Low levels of a sum of two powers, bounded by tangent power laws

In the continuum in three dimensions, H = −∇² + V(r) (ħ = 1, mass ½), with V(r) = r^(3/2) + 15r. A level (n,ℓ) has n radial nodes and angular momentum ℓ. Bound (0,0), (0,1), (0,2), (1,1), (0,3), (2,0), (1,2), (2,1) and (3,0), with errors relative to each level's kinetic energy.

Bounds are rounded outwards (lower ones down, upper ones up). Errors and gaps come from the printed numbers.

Here V′ = 15 + 1.5√r is positive, and V″ = 0.75/√r. If V is a convex function of h(r), each tangent c + a h lies below V and bounds every level from below, by min–max. Concavity gives upper bounds. Any contact radius t is valid. The tables round the best t, and give the tangent's a and c, the level in the potential a h, and the bound that results. Errors are measured from the middle of the node count's intervals, in the last table.

For h = −1/r, rV″ + 2V′ = 30 + 3.75√r is positive, so V is convex in h. Then a = 15t² + 1.5t^(5/2) and c = 30t + 2.5t^(3/2). The Coulomb levels give E ≥ c − 0.25a²/N², with N = n + ℓ + 1. This is best where t³V′ = 15t³ + 1.5t^(7/2) equals 2N².
level | N | t | a | c | level of a h | lower | error
(0,0) | 1 | 0.5 | 4.015 | 15.884 | −4.030 | 11.85 | 58%
(0,1) | 2 | 0.79 | 10.1936 | 25.455 | −6.494 | 18.96 | 33%
(0,2) | 3 | 1.03 | 17.529 | 33.513 | −8.535 | 24.97 | 23%
(1,1) | 3 | 1.03 | 17.5285 | 33.51 | −8.53 | 24.9 | 60%
(0,3) | 4 | 1.24 | 25.632 | 40.65 | −10.27 | 30.3 | 18%
(2,0) | 3 | 1.03 | 17.5285 | 33.51 | −8.53 | 24.9 | 88%
(1,2) | 4 | 1.24 | 25.632 | 40.65 | −10.27 | 30.3 | 47%
(2,1) | 4 | 1.24 | 25.632 | 40.65 | −10.27 | 30.3 | 71%
(3,0) | 4 | 1.24 | 25.632 | 40.65 | −10.27 | 30.3 | 91%

For h = r², rV″ − V′ = −15 − 0.75√r is negative, so V is concave in h. Then a = 7.5/t + 0.75/√t and c = 7.5t + 0.25t^(3/2). The oscillator gives E ≤ c + M√a, with M = 4n + 2ℓ + 3. This is best where t³V′ = 15t³ + 1.5t^(7/2) equals 0.5M².
level | M | t | a | c | level of a h | upper | error
(0,0) | 3 | 0.65 | 12.469 | 5.006 | 10.593 | 15.60 | 17%
(0,1) | 5 | 0.91 | 9.0280 | 7.042 | 15.023 | 22.07 | 10%
(0,2) | 7 | 1.14 | 7.2814 | 8.854 | 18.889 | 27.75 | 7.3%
(1,1) | 9 | 1.34 | 6.245 | 10.44 | 22.49 | 33.0 | 16%
(0,3) | 9 | 1.34 | 6.2449 | 10.438 | 22.491 | 32.93 | 5.6%
(2,0) | 11 | 1.53 | 5.508 | 11.95 | 25.82 | 37.8 | 19%
(1,2) | 11 | 1.53 | 5.508 | 11.95 | 25.82 | 37.8 | 13%
(2,1) | 13 | 1.71 | 4.960 | 13.38 | 28.95 | 42.4 | 17%
(3,0) | 15 | 1.88 | 4.536 | 14.74 | 31.95 | 46.7 | 19%

For h = r, V″ = 0.75/√r is positive, so V is convex in h. Then a = 15 + 1.5√t and c = −0.5t^(3/2). By scaling, E ≥ c + ε a^(2/3), where ε is a node-count bound for −∇² + r.
level | ε | t | a | c | level of a h | lower | error
(0,0) | 2.3381 | 0.62 | 16.1811 | −0.2441 | 14.9578 | 14.713 | 0.73%
(0,1) | 3.3612 | 0.88 | 16.4071 | −0.4128 | 21.7028 | 21.290 | 0.51%
(0,2) | 4.2481 | 1.11 | 16.5803 | −0.5847 | 27.6221 | 27.037 | 0.41%
(1,1) | 4.8844 | 1.27 | 16.6904 | −0.7156 | 31.8999 | 31.184 | 0.90%
(0,3) | 5.0509 | 1.32 | 16.72337 | −0.7583 | 33.0307 | 32.272 | 0.34%
(2,0) | 5.5205 | 1.44 | 16.800 | −0.864 | 36.212 | 35.34 | 1.2%
(1,2) | 5.6297 | 1.46 | 16.812457 | −0.8821 | 36.9464 | 36.064 | 0.81%
(2,1) | 6.2076 | 1.61 | 16.9033 | −1.021 | 40.886 | 39.86 | 1.1%
(3,0) | 6.7867 | 1.76 | 16.990 | −1.167 | 44.853 | 43.68 | 1.3%

For h = r^(3/2), rV″ − V′/2 = −7.5 is negative, so V is concave in h. Then a = 10/√t + 1 and c = 5t. By scaling, E ≤ c + ε a^(4/7), where ε is a node-count bound for −∇² + r^(3/2).
level | ε | t | a | c | level of a h | upper | error
(0,0) | 2.7081 | 0.64 | 13.500 | 3.200 | 11.983 | 15.19 | 8.8%
(0,1) | 4.2509 | 0.9 | 11.541 | 4.500 | 17.198 | 21.70 | 5.1%
(0,2) | 5.7052 | 1.13 | 10.407 | 5.650 | 21.757 | 27.41 | 3.6%
(1,1) | 6.9661 | 1.31 | 9.7370 | 6.550 | 25.574 | 32.13 | 7.9%
(0,3) | 7.1001 | 1.33 | 9.6711 | 6.650 | 25.965 | 32.62 | 2.8%
(2,0) | 8.2269 | 1.49 | 9.192 | 7.45 | 29.23 | 36.7 | 10%
(1,2) | 8.3108 | 1.5 | 9.1650 | 7.500 | 29.474 | 36.98 | 6.6%
(2,1) | 9.521 | 1.66 | 8.762 | 8.30 | 32.91 | 41.3 | 9.4%
(3,0) | 10.732 | 1.82 | 8.412 | 9.10 | 36.24 | 45.4 | 10%

A validated node count gives the true levels. They are shown with the gap between the best bounds above, the uncertified kinetic energy and mean radius, and the local power 1 + rV″/V′ there:
level | E between | envelope gap | ⟨T⟩ | ⟨r⟩ | power
(0,0) | 14.7495 and 14.7496 | 9.5% | 5.00 | 0.615 | 1.04
(0,1) | 21.3268 and 21.3269 | 5.7% | 7.25 | 0.881 | 1.04
(0,2) | 27.0745 and 27.0746 | 4.0% | 9.23 | 1.11 | 1.05
(1,1) | 31.2806 and 31.2807 | 8.8% | 10.7 | 1.27 | 1.05
(0,3) | 32.3092 and 32.3093 | 3.2% | 11.0 | 1.32 | 1.05
(2,0) | 35.488 and 35.489 | 11% | 12.1 | 1.43 | 1.05
(1,2) | 36.1638 and 36.1639 | 7.4% | 12.4 | 1.46 | 1.05
(2,1) | 40.015 and 40.016 | 11% | 13.7 | 1.61 | 1.06
(3,0) | 43.876 and 43.877 | 11% | 15.0 | 1.75 | 1.06

Of the eight steps between these levels in order of energy, the envelopes prove (0,0) < (0,1), (0,1) < (0,2), (0,2) < (1,1), (1,1) < (0,3), (0,3) < (2,0), (1,2) < (2,1) and (2,1) < (3,0). Convexity in −1/r itself (Baumgartner–Grosse–Martin) puts (1,1) above (0,2), (2,0) above (1,1), (1,2) above (0,3), (2,1) above (1,2) and (3,0) above (2,1), in fact by 4.2, 4.2, 3.9, 3.9 and 3.9. Concavity in r² puts (1,1) below (0,3) and (2,0) below (1,2), in fact by 1.0 and 0.68.